An image state outside a metal in a pressing field

The image charge is 1, and its plane lies β = 3 behind the wall, so v = 0.25/(z + 3). In atomic units H = −½ d²/dz² + V on the continuum z > 0, with a hard wall at 0 and V = −v + 0.0001z. Enclose E, the third level.

Bounds are rounded outwards (lower ones down, upper ones up), and coefficients so as to lower each tangent and raise the parabola. Gaps and percentages come from the printed numbers.

Near 0, v ≈ 1/12 − (1/36)z, and far out v ≈ 0.25/z − 0.75/z². Since V ≥ −0.25/z, the Coulomb level with two nodes, n = 3, gives E ≥ −0.25²/(2·3²) = −1/288. V is convex in 1/z, so it lies above its tangent at z = 30, 0.005311 − 0.2967/z. Hence E ≥ 0.005311 − 0.2967²/(2·3²) ≥ 0.00042. V is concave in z², so it lies below the parabola −0.003295 + 0.000001487z² that touches at z = 57. Its frequency is ω = √0.000002974, so E ≤ −0.003295 + 5.5ω ≤ 0.00619.

Some values, each from the unrounded v:
z | z·v | V | tangent | parabola
1 | 0.0625 | −0.0624 | −0.291 | −0.00329
5 | 0.156 | −0.0308 | −0.0540 | −0.00326
10 | 0.192 | −0.0182 | −0.0244 | −0.00315
20 | 0.217 | −0.00887 | −0.00952 | −0.00270
40 | 0.233 | −0.00181 | −0.00211 | −9.16e-4
50 | 0.236 | 2.83e-4 | −6.23e-4 | 4.23e-4
70 | 0.240 | 0.00358 | 0.00107 | 0.00399
100 | 0.243 | 0.00757 | 0.00234 | 0.0116
200 | 0.246 | 0.0188 | 0.00383 | 0.0562

Temple's E ≥ ⟨H⟩ − variance/(ρ − ⟨H⟩) needs a floor ρ under all but three levels. The tangent at z = 40, with n = 4, gives 0.007594 − 0.3764²/(2·4²) ≥ 0.003166. Counting nodes in a staircase below V gives ρ = 0.00626.

Lehmann's and Ritz's bounds from z (1 + αz)exp(−αz), with a geometric sequence of α chosen afresh in each row. The moments (uncertified) are Ritz's, and the variance is that of the mixture with the highest Temple bound. Gaps are relative to the last ⟨v⟩.
functions | first α | ratio | ⟨z⟩ | ⟨v⟩ | variance | lower | upper | gap/⟨v⟩ | seconds, given the α
3 | 0.089 | 1.2 | 50.8 | 0.00685 | 1.4e-6 | 0.00283 | 0.00332 | 0.072 | 0.02
4 | 0.09 | 1.2 | 51.6 | 0.00660 | 7.0e-7 | 0.00307 | 0.00330 | 0.034 | 0.02
5 | 0.1 | 1.2 | 49.1 | 0.00675 | 2.5e-7 | 0.003139 | 0.003197 | 0.0085 | 0.02
7 | 0.08 | 1.2 | 47.6 | 0.00685 | 1.0e-7 | 0.0031476 | 0.0031548 | 0.0011 | 0.02
10 | 0.06 | 1.2 | 47.5 | 0.00685 | 1.1e-9 | 0.00315087 | 0.00315114 | 3.9e-5 | 0.03
14 | 0.05 | 1.2 | 47.5 | 0.00685 | 2.7e-11 | 0.0031510953 | 0.0031511034 | 1.2e-6 | 0.04
19 | 0.03 | 1.2 | 47.5 | 0.00685 | 7.7e-12 | 0.0031511002 | 0.0031511025 | 3.4e-7 | 0.05

So 0.0031511002 ≤ E ≤ 0.0031511025. Half of the variance comes from z < 16 with three functions, and from z < 74 with 19. Relative to ⟨v⟩, the earlier lower bounds fall short of the best upper one by 96.7% (Coulomb) and 40% (tangent).

Varying the pressing field:
the pressing field | tangent | parabola | lower | upper
0.000035 | −0.001683 | 0.002106 | −0.0002141 | −0.0002138
0.00007 | −0.000511 | 0.004435 | 0.0016756 | 0.0016757
0.0001 | 0.00042 | 0.00619 | 0.0031511 | 0.0031512
0.00014 | 0.00158 | 0.008328 | 0.0049804 | 0.0049806
0.00028 | 0.00525 | 0.014783 | 0.0106295 | 0.0106296